Barta's bound for the XXZ model on a 14-site fragment of the simple cubic lattice

For 14 spins 1/2, H = Σ (SᵢˣSⱼˣ + SᵢʸSⱼʸ + 0.5 SᵢᶻSⱼᶻ) over 17 bonds: 1–2, 1–3, 2–4, 3–4, 3–5, 3–12, 4–6, 5–6, 7–8, 7–9, 8–10, 9–10, 9–12, 9–13, 10–14, 11–12, 13–14. Bound the lowest energy E with total Sᶻ = 0, and the step from E to the lowest energy with Sᶻ = 1.

Bounds are rounded outwards (lower ones down, upper ones up) unless marked “about”, and the stars' minima are rounded down. Errors and the step's range come from the printed bounds.

Rotating the sublattice {1,4,5,7,10,12,13} by π about z (Marshall) makes every exchange element −1/2, so E ≥ min Hψ/ψ for any ψ > 0 on the 3432 configurations with 7 spins down. If a counts antiparallel bonds, ψ = 1 has Hψ/ψ = 2.125 − 0.75a. As a is at most 17 and averages 17×2×7×7/(14×13) = 119/13, −10.625 ≤ E ≤ −4.740.

Take ψ = tᵃ with t = 1.23. Exchanging an antiparallel bond's spins adds −½t^(the change in a) to the diagonal energy. The worst configuration at each a:
a | configurations | down spins of the worst | Hψ/ψ
17 | 2 | {1,4,5,7,10,12,13} | −2.125 − ½(5t⁻² + 4t⁻³ + 4t⁻⁴ + 4t⁻⁵) ≥ −6.437
16 | 4 | {2,3,6,7,10,11,13} | −1.875 − ½(1 + 6t⁻² + 6t⁻³ + 2t⁻⁴ + t⁻⁵) ≥ −6.585
15 | 10 | {1,4,5,7,10,11,13} | −1.625 − ½(t² + 8t⁻² + 6t⁻³) ≥ −6.638
14 | 40 | {1,4,5,8,9,11,13} | −1.375 − ½(t² + 1 + 3t⁻¹ + 6t⁻² + 3t⁻³) ≥ −6.640
13 | 108 | {1,4,5,7,9,10,11} | −1.125 − ½(t² + 2t + 2 + t⁻¹ + 4t⁻² + 3t⁻³) ≥ −6.646
12 | 212 | {2,4,5,8,9,11,13} | −0.875 − ½(2t² + t + 2 + 4t⁻¹ + 3t⁻²) ≥ −6.621
11 | 408 | {2,4,5,7,9,10,11} | −0.625 − ½(2t² + 3t + 3 + 2t⁻¹ + t⁻²) ≥ −6.627
10 | 668 | {2,4,5,7,9,11,13} | −0.375 − ½(t³ + 3t² + 2t + 2 + t⁻¹ + t⁻²) ≥ −6.542
9 | 706 | {2,4,6,7,9,10,11} | −0.125 − ½(t⁵ + 3t² + 2t + 2 + t⁻¹) ≥ −6.439
8 | 612 | {2,4,6,7,9,11,13} | 0.125 − ½(t⁵ + t³ + 4t² + t + 1) ≥ −6.354
7 | 386 | {1,3,5,7,9,12,13} | 0.375 − ½(2t⁵ + 5t²) ≥ −6.223
6 | 208 | {2,4,6…10} | 0.625 − ½(t⁵ + 2t³ + 3t²) ≥ −4.913
5 | 44 | {1…5,7,8} | 0.875 − ½(t⁵ + t⁴ + t³ + t + 1) ≥ −3.723
4 | 4 | {1…6,10} | 1.125 − ½(t⁵ + t + 2t⁻¹) ≥ −1.711
3 | 16 | {1…7} | 1.375 − ½(t⁵ + t² + 1) ≥ −1.290
2 | 4 | {1…6,11} | 1.625 − ½(t³ + 1) ≥ 0.194
So E ≥ −6.646. Raising t worsens the row a = 11, and lowering it a = 13. Numerically, those values of a hold 15% and 17% of the true state's weight.

For comparison, a star of d bonds with Sᶻ = m has its lowest level at −Δ/4 − ½√((d+1)²/4 + (Δ² − 1)m²) if |m| ≤ (d − 1)/2, where Δ = 0.5 is the zz coupling. Its polarized states, at Δd/4, lie higher. H is the sum of the stars of 1, 2 and 4 bonds around {2,3,6,8,9,11,14}, with the minima −0.125 − 2/4, −0.125 − ½√(1.5² − 0.75×0.5²) and −0.125 − ½√(2.5² − 0.75×0.5²), so E ≥ −0.625 − 4×0.844 − 2×1.357 = −6.715.

The eigenvector certifies −6.10750 ≤ E ≤ −6.10749. Barta's and Rayleigh's bounds, each optimized, with parameters counted after symmetry and errors relative to that upper end:
  tᵃ (1 parameter): −6.638 (8.7%) and −5.664 (7.3%)
  a factor per bond (6 parameters): −6.402 (4.8%) and −5.805 (5.0%)
  + pairs at distance 2 (14 parameters): −6.201 (1.5%) and −5.984 (2.0%)
  + all pairs (22 parameters): −6.174 (1.1%) and −6.1064 (0.018%)
Rayleigh's best t is about 1.346, and at its unrounded value Barta's bound is about −8.6.

With 6 spins down, such functions give [−5.917, −5.7286]. So by them alone the step lies between −5.917 + 6.1064 = 0.1894 and −5.7286 + 6.174 = 0.4454. That sector's eigenvector certifies [−5.73853, −5.73852], and the two eigenvectors narrow the difference to [0.36896, 0.36898].